Lower bounds from smaller clusters, for charges (+3, −2, −2, +3) of masses (1.5, 1.5, 1.5, 1) in a plane

Four point charges move in a continuous plane, with H = Σ pᵢ²/2mᵢ + Σᵢ<ⱼ qᵢqⱼ/rᵢⱼ and ħ = 1. Particles 1 to 4 have charges +3, −2, −2, +3 and masses 1.5, 1.5, 1.5, 1. E is the bottom of the spectrum, at zero total momentum, with identical particles symmetric in space. Labels such as 12 name groups of particles. Bound E by splitting H.

Bounds are rounded outwards (lower ones down, upper ones up), with each ν in the sums over pairs rounded down. Gaps, and percentages of them, come from the printed numbers.

If H is split into pieces, E is at least the sum of their ground energies. An attraction −g/r with kinetic energy νk²/2, where the momentum k is conjugate to the separation, has the ground energy −2g²/ν. An isolated pair has ν = 1/mᵢ + 1/mⱼ:
attracting pairs | g | ν | energy alone
12, 13 | 6 | 4/3 | −54
24, 34 | 6 | 5/3 | −43.2

Drop the repulsions (14, 23) and divide each particle's kinetic energy equally among its attractions. Rounded down, the pairs get ν₁₂ = ν₁₃ = 2/3; ν₂₄ = ν₃₄ = 5/6, so E ≥ −2[2 × 36/(2/3) + 2 × 36/(5/6)] = −388.80. Better, particle 1 gives 0.5 to 12 and 0.5 to 13; 2 gives 0.62 to 12 and 0.38 to 24; 3 gives 0.62 to 13 and 0.38 to 34; 4 gives 0.5 to 24 and 0.5 to 34. Then ν₁₂ = ν₁₃ = 0.7466; ν₂₄ = ν₃₄ = 0.7533, and E ≥ −2[2 × 36/0.7466 + 2 × 36/0.7533] ≥ −384.04.

At zero total momentum p₁ can be eliminated, and any combination Σcₙpₙ with cⱼ − cᵢ = 1 (and c₁ = 0) is conjugate to the separation of i and j. A semidefinite program picks
k₁₂ = p₂ + 0.38p₃ + 0.57p₄, ν₁₂ = 1.02
k₁₃ = 0.38p₂ + p₃ + 0.57p₄, ν₁₃ = 1.02
k₂₄ = −0.34p₂ + 0.15p₃ + 0.66p₄, ν₂₄ = 1.143
k₃₄ = 0.15p₂ − 0.34p₃ + 0.66p₄, ν₃₄ = 1.143
To three decimals, Σνk² is 1.325p₂² + 1.325p₃² + 1.659p₄² + 1.317p₂·p₃ + 1.318p₂·p₄ + 1.318p₃·p₄, and twice the kinetic energy is 1.333p₂² + 1.333p₃² + 1.667p₄² + 1.333p₂·p₃ + 1.333p₂·p₄ + 1.333p₃·p₄. Unrounded, the latter minus the former is positive semidefinite. So E ≥ −2[2 × 36/1.02 + 2 × 36/1.143] ≥ −267.17.

A triple can also keep part of a repulsion. Each takes a positive part of the kinetic form, which fixes its three ν (rounded here, with their shares of the isolated values; the rest of each is spent in triples that lack that pair). Its energy is at least inf (hφ)/φ for its Hamiltonian h and any φ > 0 (Barta). Here log φ is a polynomial of 255 terms in compactified distances, and Bernstein expansions verify the infimum. With optimized shares:
123: potential −2.7/r₁₂ − 2.7/r₁₃ + 2.76/r₂₃, with ν₁₂ = 0.6122 (46%), ν₁₃ = 0.6122 (46%), ν₂₃ = 0.1042 (7.8%). Its pair 12 alone would have −23.82, and the triple is above −28.851.
124 (and likewise 134): potential −3.3/r₁₂ − 4.5/r₂₄ + 4.5/r₁₄, with ν₁₂ = 0.6685 (50%), ν₂₄ = 1.0649 (64%), ν₁₄ = 0.2840 (17%). Its pair 24 alone would have −38.03, and the triple is above −38.858.
234: potential −1.5/r₂₄ − 1.5/r₃₄ + 1.24/r₂₃, with ν₂₄ = 0.4417 (27%), ν₃₄ = 0.4417 (27%), ν₂₃ = 0.0412 (3.1%). Its pair 24 alone would have −10.19, and the triple is above −14.359.
So E ≥ −28.851 − 2 × 38.858 − 14.359 ≥ −120.93.

From above, 200 correlated Gaussians give E ≤ −102.15, in ball arithmetic. Relative to that energy:
pieces | E ≥ | gap | seconds
pairs, equal shares | −388.80 | 281% | –
pairs, tuned shares | −384.04 | 276% | –
pairs, mixed momenta | −267.17 | 162% | 0.03
triples | −120.93 | 18% | 220
Thus −120.93 ≤ E ≤ −102.15, from the row for triples. Triples close 89% of the gap that pairs leave.

The rest is uncertified. The triples' own trial energies add up to −119.28, so up to about 8.8% of their gap comes from bounding them, and the rest from the splitting. With the repulsions dropped, the best triples would give about −256. In the Gaussian state the repulsion is 51.3 (14) and 29.3 (23), or 49% of the pairs' gap of 165.02. Each triple's mean in that state exceeds its bound. The last column is the loss, relative to |E|, of the best splitting without that triple and its copies.
triple | mean | excess, over all copies | loss without it
123 | −23.883 | 4.968 | 11%
124 (×2) | −33.821 | 10.074 | 76%
234 | −10.630 | 3.729 | 2.6%

The relaxations' optimal ⟨1/r⟩, beside the Gaussian state's:
pairs | coupling | pairs' optimum | triples' optimum | Gaussians
12, 13 | −6 | 23.5 | 14 | 13.3
14 | +9 | dropped | 5.1 | 5.70
23 | +4 | dropped | 6.1 | 7.32
24, 34 | −6 | 21.0 | 12 | 10.5